H in a slab of width 6 and in a magnetic field of 0.5, m = −1: a moment bootstrap for the energy, and which identities to add

An electron moves at distance r from a nucleus of charge 1 fixed at the origin. A magnetic field of strength 0.5 is parallel to z. In the symmetric gauge, and with spin left out, it adds 0.5²/8 times the squared distance from the axis, and 0.5/2 times the angular momentum about it. A hard wall confines it to −3 ≤ z ≤ 3. E is the lowest level with angular momentum −1 about the z axis. In atomic units
  H = −∇²/2 + V, with V = −1/r + (r² − z²)/32 − 1/4.
A large variational calculation gives E ≈ −0.046456 (computed). The task is to prove a lower bound without a basis set.

The configurations are |z| ≤ r with −3 ≤ z ≤ 3. The lowest state is unique and has no nodes beyond those that its symmetry forces, so it is χ times a function of r and z that is even in z, where χ = x − iy. As ∇²χ = 0, ∇²(χf) = χΔf, where Δf = ∇²f + 2∇χ·∇f/χ. Then
  |∇r|² = 1, |∇z|² = 1, ∇r·∇z = z/r, Δr = 4/r, Δz = 0.

Let ψ be the lowest state, ⟨X⟩ the mean of X with weight |ψ|², and g = ∇ ln(ψ/χ). For any function f, ⟨f(H − E)⟩ = 0, which after integrating by parts reads
  ⟨f|g|²/2 + f(V − E) − Δf/4⟩ = 0.
For any vector field Y, integrating by parts gives
  ⟨Y·g + div Y/2⟩ = 0,
where div includes the weight |χ|², so that div(h∇v) = ∇h·∇v + hΔv. Here Y and ∇f must stay bounded near the charges, have no jumps, and grow at most like a power, so that no boundary term is left. The bootstrap keeps a few of these identities, forgets that they come from a wave function, and allows any probability distribution of the configuration and of g that satisfies them. The bound is the lowest energy of any allowed distribution. An identity that this distribution already satisfies can't improve it alone. One that it violates may not either, if other distributions tie with it. To prove a bound, add the identities with multipliers, so that f and Y become sums. Completing the square in g gives
  ⟨f(V − E) − Δf/4 + div Y/2 − |Y|²/(2f)⟩ ≤ 0, provided that f ≥ 0.
So if the function in these brackets is nowhere negative with E₀ in place of E, then (E − E₀)⟨f⟩ ≥ 0, and E ≥ E₀. “Proved” means that this was verified rigorously for all configurations by Bernstein subdivision. Proved bounds are rounded down, and the gaps and their percentages come from the bounds and E as printed. Limits are for ε → 0⁺, and a vanishing probability can still add to a mean that is large there. The distributions are rounded, so they meet even the kept identities only to within about 3% of their terms.

Each round scans a list of 16 simple identities for single additions, taking each f with its matching Y. It also looks for groups, by adding all the identities up to some degree and, if they gain, dropping the least useful in turn. It sets aside additions that gain too little, are numerically doubtful, or would bring more than 6 new identities or 17 in all. Of the rest it keeps the one with the largest estimate of ln(old gap/new gap)/(n + 1), even if another has a better bound. Here n is the number of identities added, and the gap is to the computed E. Any other additions shown are picked afterwards, and only if their bounds are worse and don't nearly tie. The tests on the distributions also come afterwards, and play no part in the choice.

Start with (1) and (2):
  (1) f = 1: ⟨|g|²⟩/2 − ⟨1/r⟩ + ⟨r² − z²⟩/32 − 1/4 − E = 0.
  (2) Y = ∇r: ⟨∇r·g⟩ + 2⟨1/r⟩ = 0.
With f = 1 and Y = 0.7∇r, E ≥ −0.37 is proved, which leaves a gap of 0.32 to the computed E.
The allowed distribution with the lowest energy is about this one (computed), which no wave function has:
  probability 1 at r = 3, z = 3 (at the wall, along +z), with g = −0.7∇r

Round 1. Some of the candidate identities, tested on this distribution with E = −0.37:
  (3) Y = r∇r: ⟨r∇r·g⟩ + 5/2 = 0.
    Here the left side is −2.10 + 2.50 ≈ 0.40.
  (4) Y = z∇z: ⟨z∇z·g⟩ + 1/2 = 0.
    Here the left side is −2.10 + 0.50 ≈ −1.60.
  (5) f = r: ⟨r|g|²⟩/2 − ⟨1/r⟩ − 1 + ⟨r(r² − z²)⟩/32 − ⟨r⟩/4 − E⟨r⟩ = 0.
    Here the left side is 0.74 − 0.33 − 1.00 + 0 − 0.75 + 1.11 ≈ −0.23.
Adding identities to those kept so far would give (computed):
  (3): E ≥ −0.32
  (3) and (4): E ≥ −0.12
  (3) and (5): E ≥ −0.32
  (4): E ≥ −0.20
Keep (3) and (4). With f = 1 and Y = (0.5 + 0.17r)∇r − 0.116z∇z, E ≥ −0.116 is proved, which leaves a gap of 0.070.
The allowed distribution with the lowest energy is about this one (computed), which no wave function has:
  probability 0.71 at r = 2.48, z = 0 (at 90° to +z), with g = −0.922∇r
  probability 0.29 at r = 3.66, z = 3 (at the wall, at 35° to +z), with g = −1.12∇r + 0.348∇z
  probability 0.081ε at r = ε, z = 0 (at the origin, at 90° to +z), with g = −0.5∇r

Round 2. Some of the candidate identities, tested on this distribution with E = −0.116:
  (6) Y = rz∇z: ⟨rz∇z·g⟩ + ⟨r⟩/2 + ⟨z²/r⟩/2 = 0.
    Here the left side is −1.82 + 1.41 + 0.36 ≈ −0.05.
  (5) as above.
    Here the left side is 1.14 − 0.45 − 1.00 + 0.48 − 0.71 + 0.33 ≈ −0.21.
  (7) f = z²: ⟨z²|g|²⟩/2 − 1/2 − ⟨z²/r⟩ + ⟨z²(r² − z²)⟩/32 − ⟨z²⟩/4 − E⟨z²⟩ = 0.
    Here the left side is 0.961 − 0.500 − 0.713 + 0.359 − 0.653 + 0.303 ≈ −0.243.
  (8) Y = z²∇r: ⟨z²∇r·g⟩ + 3⟨z²/r⟩ = 0.
    Here the left side is −2.18 + 2.14 ≈ −0.04.
  (9) f = r²: ⟨r²|g|²⟩/2 − 5/2 − ⟨r⟩ + ⟨r²(r² − z²)⟩/32 − ⟨r²⟩/4 − E⟨r²⟩ = 0.
    Here the left side is 3.29 − 2.50 − 2.82 + 1.37 − 2.06 + 0.96 ≈ −1.76.
  (10) Y = r²∇r: ⟨r²∇r·g⟩ + 3⟨r⟩ = 0.
    Here the left side is −7.27 + 8.47 ≈ 1.20.
Adding identities to those kept so far would give (computed):
  (6): no gain (meaning under about 1% of what is left to gain)
  (5): no gain
  (7) and (8): E ≥ −0.111
  (6), (9) and (10): E ≥ −0.101
Keep (6), (9) and (10). Leaving one of them out would give, for example (computed):
  (9) and (10) alone: E ≥ −0.109
  (6) and (9) alone: no gain
With f = 1 + 0.0056r² and Y = (0.5 + 0.134r + 0.02r²)∇r + (−0.06z − 0.023rz)∇z, E ≥ −0.103 is proved, which leaves a gap of 0.057.
One more round was tried, but did not end in a better proved bound.

With 7 identities, the gap is 17% of the first one.